Quantum bond vibrations in a C₁₄H₁₀⁻ skeleton with one four-membered ring, one five-membered ring and one seven-membered ring

In a Su–Schrieffer–Heeger model without Coulomb terms, 15 π electrons in all, each of spin ½, move on 14 carbon atoms, bonded along 1–2–3–4–5–6–7–8–2, 1–14–3, 5–9–10–11–12–13–9. The one-electron matrix h has −t on each of the 16 bonds, and each t is the coordinate of its own untruncated oscillator, with the potential (t − 1)²/κ and the quantum ω. In units of an unstrained bond's hopping, κ = 0.4 and ω = 0.05. Enclose the ground energy E, counted from the free oscillators' zero-point energy.

Bounds are rounded outwards (lower ones down, upper ones up), and both terms of a bond's energy are rounded so as to lower it. The tables' gaps come from the printed numbers.

At t = 1, det(x + h) = (x² − x − 1)(x² + x − 1)(x¹⁰ − 13x⁸ + 56x⁶ − 2x⁵ − 89x⁴ + 12x³ + 42x² − 12x − 1). The occupied Hückel levels are −2.403, −2.147, −1.618, −1.351, −0.642, −0.618, −0.458, 0.068, the last singly, which before rounding give −18.405. A Lewis structure that doubles 1–14, 2–8, 3–4, 5–9, 6–7, 10–11, at t = 1.4, gives E ≤ −6·2.4 = −14.4.

At any geometry the electrons' energy is at least −tr|X| + μ, with X = h − μ, and tr|X| ≤ tr(A + XA⁻¹X)/2 for every matrix A > 0. That is quadratic in the t's, so H lies above a set of softened harmonic oscillators. For μ = 0 and a diagonal A, each atom adds −A/2. A bond gains −ct², with c the mean of 1/A on its two atoms, and its ground energy is −c/(1 − κc) + (ω/2)(√(1 − κc) − 1).
A = 1.9, as in McClelland's bound, gives E ≥ −14·0.95 − 16(0.6667 + 0.0028) = −24.012. Better, take A = 1.8 on the ten atoms with two bonds and 2.2 on the four atoms with three bonds:
six bonds of type 2–2: c = 5/9, 1 − κc = 7/9, energy −0.7143 − 0.003
eight bonds of type 2–3: c = 50/99, 1 − κc = 79/99, energy −0.633 − 0.0027
two bonds of type 3–3: c = 5/11, 1 − κc = 9/11, energy −0.5556 − 0.0024
So E ≥ −(10·1.8 + 4·2.2)/2 − 6·0.7173 − 8·0.6357 − 2·0.558 = −23.9054.

From above, relaxing the bonds to t = 1 + κp, with p the bond order, moves the levels to −2.92, −2.63, −2.00, −1.69, −0.80, −0.80, −0.62, 0.11, at an elastic cost of 2.217. From the unrounded levels, that determinant gives E ≤ −20.610, and mixing in states with one phonon and one electron–hole pair gives E ≤ −20.630 (30 ms). The tables give upper minus lower bound relative to the upper bound's gain over Hückel, here 2.225. The choice A = |X|, with μ at the Fermi level, makes the inequality exact at one geometry, but here μ lies on the half-filled level, so |X| is singular. The first two rows are worked above, and the last bound is a separate certificate with a full matrix A.
A | E ≥ | gap
a number | −24.012 | 152%
by number of bonds | −23.9054 | 147%
optimized (30 ms) | −20.806 | 7.9%

The optimized A leaves frequencies of 0.19, 0.58, 0.62, 0.63, 0.65, 0.67, 0.69, 0.74, 0.77, 0.83, 0.85, 0.85, 0.86, 0.88, 0.90, 0.91 times ω. Against the determinant it loses 0.196, 44% of that in the potential's minimum and 56% in zero-point energy, while the phonon admixture gains 0.020. Uncertified:
bonds | relaxed t | mean t in the lower bound
1–2, 3–14, 5–9 | 1.17 | 1.17
1–14, 2–8 | 1.29 | 1.28
2–3 | 1.11 | 1.11
3–4 | 1.29 | 1.29
4–5 | 1.21 | 1.21
5–6, 9–10, 9–13 | 1.23 | 1.23
6–7, 10–11, 12–13 | 1.28 | 1.27
7–8 | 1.22 | 1.23
11–12 | 1.24 | 1.24

one change | range of relaxed t | E ≥, optimized A | E ≤ | gap
ω = 0.03 | as above | −20.761 | −20.622 | 6.3%
ω = 0.3 | as above | −21.255 | −20.713 | 23%
ω = 0.5 | as above | −21.557 | −20.766 | 34%
ω = 1 | as above | −22.237 | −20.869 | 56%
κ = 0.1 | 1.03 to 1.07 | −19.030 | −18.960 | 13%
κ = 0.2 | 1.06 to 1.14 | −19.624 | −19.515 | 9.8%
κ = 0.3 | 1.09 to 1.22 | −20.215 | −20.072 | 8.6%
κ = 1.2 | 1.26 to 1.96 | −25.624 | −25.136 | 7.3%
κ = 1.5 | 1.30 to 2.25 | −27.472 | −26.849 | 7.4%